Replacing the long-range repulsion in an acyclic C₁₂H₁₄ non-Kekulé diradical by a short-range lower bound

The molecule is C₁₂H₁₄, with the SMILES [CH2]C(=C)C=C([CH2])C(=C)C=CC=C. Its 12 carbons, numbered in that order, have one π orbital each, and the 11 bonds are 1–2–3, 4–5–6, 7–8, 9–10–11–12, 2–4, 5–7 and 7–9. The Hamiltonian is H = −t Σ hᵢⱼ + U Σ nᵢ↑nᵢ↓ + Σ Vᵢⱼ(nᵢ − 1)(nⱼ − 1), where hᵢⱼ = Σσ (c†ᵢσ cⱼσ + h.c.) hops along a bond. Here t = 2.4 eV and U = 11.26 eV. The geometry is idealized as flat, with bonds of 1.4 Å and 120° angles; 1–2–4–5, 2–4–5–7, 4–5–7–9, 5–7–9–10, 7–9–10–11 and 9–10–11–12 are trans. The last sum has each pair of atoms once. At r Å apart, Vᵢⱼ is Ohno's form U/√(1 + (Ur/14.4)²) rounded to 0.01 eV, which at the shortest distances gives 7.59 eV at 1.40 Å, 5.25 eV at 2.425 Å and 4.68 eV at 2.80 Å.

E₀ is the lowest energy of this finite Pariser–Parr–Pople model with 12 π electrons. How much of the repulsion can a short-range model keep, while staying below it as an operator?

Bounds are rounded outwards (lower ones down, upper ones up), and the uniform repulsion W is rounded down. Errors come from the printed numbers.

Up to one-body terms the repulsion is ½Σᵢⱼ Vᵢⱼnᵢnⱼ, with Vᵢᵢ = U. Some of its rows are:
atom 1: 11.26, 7.59, 5.25, 5.25, 3.67, 3.28, 2.87, 2.77, 2.31, 1.95, 1.67, 1.47
atom 2: 7.59, 11.26, 7.59, 7.59, 5.25, 4.68, 3.67, 3.28, 2.87, 2.31, 1.95, 1.67
atom 3: 5.25, 7.59, 11.26, 5.25, 4.68, 5.25, 3.28, 2.77, 2.77, 2.20, 1.92, 1.63
atom 4: 5.25, 7.59, 5.25, 11.26, 7.59, 5.25, 5.25, 4.68, 3.67, 2.87, 2.31, 1.95
atom 5: 3.67, 5.25, 4.68, 7.59, 11.26, 7.59, 7.59, 5.25, 5.25, 3.67, 2.87, 2.31
atom 6: 3.28, 4.68, 5.25, 5.25, 7.59, 11.26, 5.25, 3.67, 4.68, 3.28, 2.77, 2.20

Put xᵢ = nᵢ − 1, so that Σxᵢ = 0; all eigenvalues below are on such neutral vectors. If V − W is positive semidefinite on them, dropping ½x·(V − W)x can only lower the energy. This is Onsager's argument, and it leaves the repulsion W and a one-body potential. The simpler model's ground state, tried in the full H, also gives an upper bound. A uniform on-site W can be as large as V's least eigenvalue, 1.783 eV, whose charge pattern is (0.06, −0.24, 0.06, 0.34, −0.56, 0.21, 0.55, −0.23, −0.30, 0.15, −0.05, 0.004). With W = 1.78 eV, the dropped term's mean in H's numerical ground state is spread over V's eigenvectors as follows.

eigenvalue v | ⟨x²⟩ along it | ½(v − 1.78)⟨x²⟩
1.783 | 0.6652 | 0.001
2.234 | 0.5962 | 0.135
2.567 | 0.5885 | 0.232
3.115 | 0.5234 | 0.349
4.095 | 0.4747 | 0.549
5.171 | 0.2722 | 0.462
5.881 | 0.2439 | 0.500
7.202 | 0.2107 | 0.571
8.664 | 0.1477 | 0.508
14.245 | 0.0867 | 0.540
22.482 | 0.0238 | 0.246

A small semidefinite program then chooses, for each of three ranges, a W that is positive semidefinite on neutral vectors and makes that mean nearly least, and V − W ⪰ 0 is checked exactly after rounding. The longest-ranged W is not shown. The table has each entry where some W isn't 0.

atom or pair | V | W on-site | W up to one bond
1 | 11.26 | 5.73 | 5.39
2 | 11.26 | 0.54 | 5.14
3 | 11.26 | 4.77 | 5.03
4 | 11.26 | 2.91 | 4.19
5 | 11.26 | 1.10 | 2.82
6 | 11.26 | 3.37 | 3.71
7 | 11.26 | 0.37 | 3.66
8 | 11.26 | 4.05 | 5.43
9 | 11.26 | 2.44 | 3.49
10 | 11.26 | 2.18 | 3.58
11 | 11.26 | 1.17 | 5.07
12 | 11.26 | 5.22 | 6.25
1–2 | 7.59 | 0 | 1.98
2–3 | 7.59 | 0 | 1.99
2–4 | 7.59 | 0 | 1.46
4–5 | 7.59 | 0 | 0.90
5–6 | 7.59 | 0 | 0.39
5–7 | 7.59 | 0 | 0.86
7–8 | 7.59 | 0 | 1.17
7–9 | 7.59 | 0 | 1.04
9–10 | 7.59 | 0 | 0.67
10–11 | 7.59 | 0 | 1.05
11–12 | 7.59 | 0 | 2.35

Each interacting model's energy is certified by Barta's inequality in Lieb's cone of spin-reflection-positive states, in about 16 s. The best determinant found, with Sᶻ = 1, gives −21.540 eV, which is 1.446 eV above the last row's upper bound. Errors are measured from that bound, as shares of this correlation energy.

W | largest eigenvalue of V − W | dropped term's mean in H's state | Σ⟨nᵢ↑nᵢ↓⟩ in the simpler model | E₀ ≥ | E₀ ≤ | lower bound's error
none (Hartree) | 22.48 | 7.506 | degenerate | −32.429 | – | 653%
uniform on-site | 20.70 | 4.093 | 2.38 | −27.869 | −21.970 | 338%
on-site | 19.78 | 2.753 | 2.17 | −26.193 | −22.404 | 222%
up to one bond | 15.26 | 1.399 | 2.06 | −24.529 | −22.814 | 107%
up to two bonds | 10.47 | 0.731 | 1.99 | −23.766 | −22.931 | 54%
all of V | 0.00 | 0.000 | 1.92 | −22.987 | −22.986 | –

Cutting V off in the fluctuations x, while keeping the one-body potential, isn't safe. Taking U alone or U and the bonds' Vᵢⱼ as W leaves least eigenvalues of −9.48 and −11.24 eV in V − W, and gives energies of about −13.261 and −25.206 eV, the first of which is above E₀.